Bounds on the singular moments of Fe²⁴⁺ in its 2¹P state

Fe²⁴⁺ has H = −½∇₁² − ½∇₂² − 26/r₁ − 26/r₂ + 1/r₁₂, in atomic units, in the continuum, with a fixed nucleus. ψ is its lowest ¹P state of odd parity, 2¹P. Enclose ⟨1/r₁² + 1/r₂²⟩ and ⟨1/r₁₂²⟩, using Hylleraas trial functions φ: exponentials times polynomials in r₁, r₂ and r₁₂, integrated in interval arithmetic. Bounds are rounded outwards. Widths are taken from the printed bounds; other table entries, intermediate steps and diagnostics use unrounded values.

Temple's L and the floor β are rounded down. The table's values of τ and the margins after “within” are rounded up.

Dropping the repulsion lowers every level, so the second ¹P level of Fe²⁴⁺ is above the bare 1s3p energy, β = −338(1 + 1/9) = −3380/9 ≈ −375.56. The 286-term function has the energy U = −415.89942429 and variance 0.00104, so Temple gives L = U − 0.00104/40.34 ≈ −415.8994501.

φ = z₂ exp(−26r₁ − 12.5r₂) + (1 ↔ 2) has E ≈ −415.888971, so by Eckart its angle to the 2¹P state has tan θ ≤ τ = √((E − L)/(β − E)) = √(0.010480/40.333) ≈ 0.01612. Half of the kinetic energy T binds each electron by at most 676, so T ≤ 2(H + 1352). The error δ = φ − ψ cos θ has ‖δ‖² = sin²θ and carries all of φ's excess energy, so ⟨δ|T|δ⟩ ≤ 2(0.0105 + 0.000260×936.1) ≈ 0.508. For A ≥ 0, √⟨A⟩ obeys the triangle inequality.

For A = 1/r₁² + 1/r₂², φ's direct term is 16849/12 and its exchange term 0, so the mean is a ≈ 1404. Hardy's inequality gives A ≤ 8T, so cos θ √⟨A⟩ is within √(8×0.507) ≈ 2.02 of √a = 37.47, and ⟨A⟩ lies in [1250, 1560].

For A = 1/r₁₂², φ's direct term is 55.34 and its exchange term 14.05, so the mean is a ≈ 69.40. Hardy's inequality in the relative coordinate gives A ≤ 4T, so cos θ √⟨A⟩ is within √(4×0.507) ≈ 1.43 of √a = 8.331, and ⟨A⟩ lies in [47.6, 95.2].

Each row takes the same L, and all terms up to a total degree, with the exponents (26, 12.5) from degree 1 and (28.5, 15.5) from degree 6. The coefficients minimize E, but at degree 1 they are then rounded to two digits:
degree | terms | seconds | E − L | τ | ⟨1/r₁² + 1/r₂²⟩ in φ | in ψ | ⟨1/r₁₂²⟩ in φ | in ψ
0 | 1 | 0.74 (mostly shared set-up) | 0.0105 | 0.0162 | 1404 | [1250, 1560] | 69.40 | [47.6, 95.2]
1 | 4 | 0.13 | 0.00461 | 0.0107 | 1405 | [1300, 1510] | 68.63 | [53.8, 85.2]
2 | 10 | 0.20 | 0.00122 | 0.00549 | 1405 | [1350, 1460] | 68.29 | [60.5, 76.6]
3 | 20 | 0.28 | 0.000321 | 0.00283 | 1405 | [1378, 1432] | 68.17 | [64.1, 72.4]
4 | 35 | 0.53 | 0.000106 | 0.00162 | 1404.6 | [1389, 1420] | 68.128 | [65.7, 70.6]
6 | 84 | 2.9 | 2.72×10⁻⁵ | 0.000822 | 1404.6 | [1396, 1413] | 68.099 | [66.9, 69.4]
8 | 165 | 7.5 | 2.60×10⁻⁵ | 0.000803 | 1404.6 | [1397, 1413] | 68.097 | [66.9, 69.3]
10 | 286 | 23 | 2.58×10⁻⁵ | 0.000800 | 1404.6 | [1397, 1413] | 68.097 | [66.9, 69.3]

The last intervals are 1.1% and 3.5% of their middles wide. From degree 6 on, most of E − L is Temple's own gap U − L, so that only a better L would help much. What follows uses the last row. The inequality of Hoffmann-Ostenhof and Thirring turns the first into a bound on the density at the nucleus: ρ(0) ≤ 26×1413/(2π) ≈ 5848. Without the repulsion, ρ(0) would be 17576/π ≈ 5595, which this does not exclude.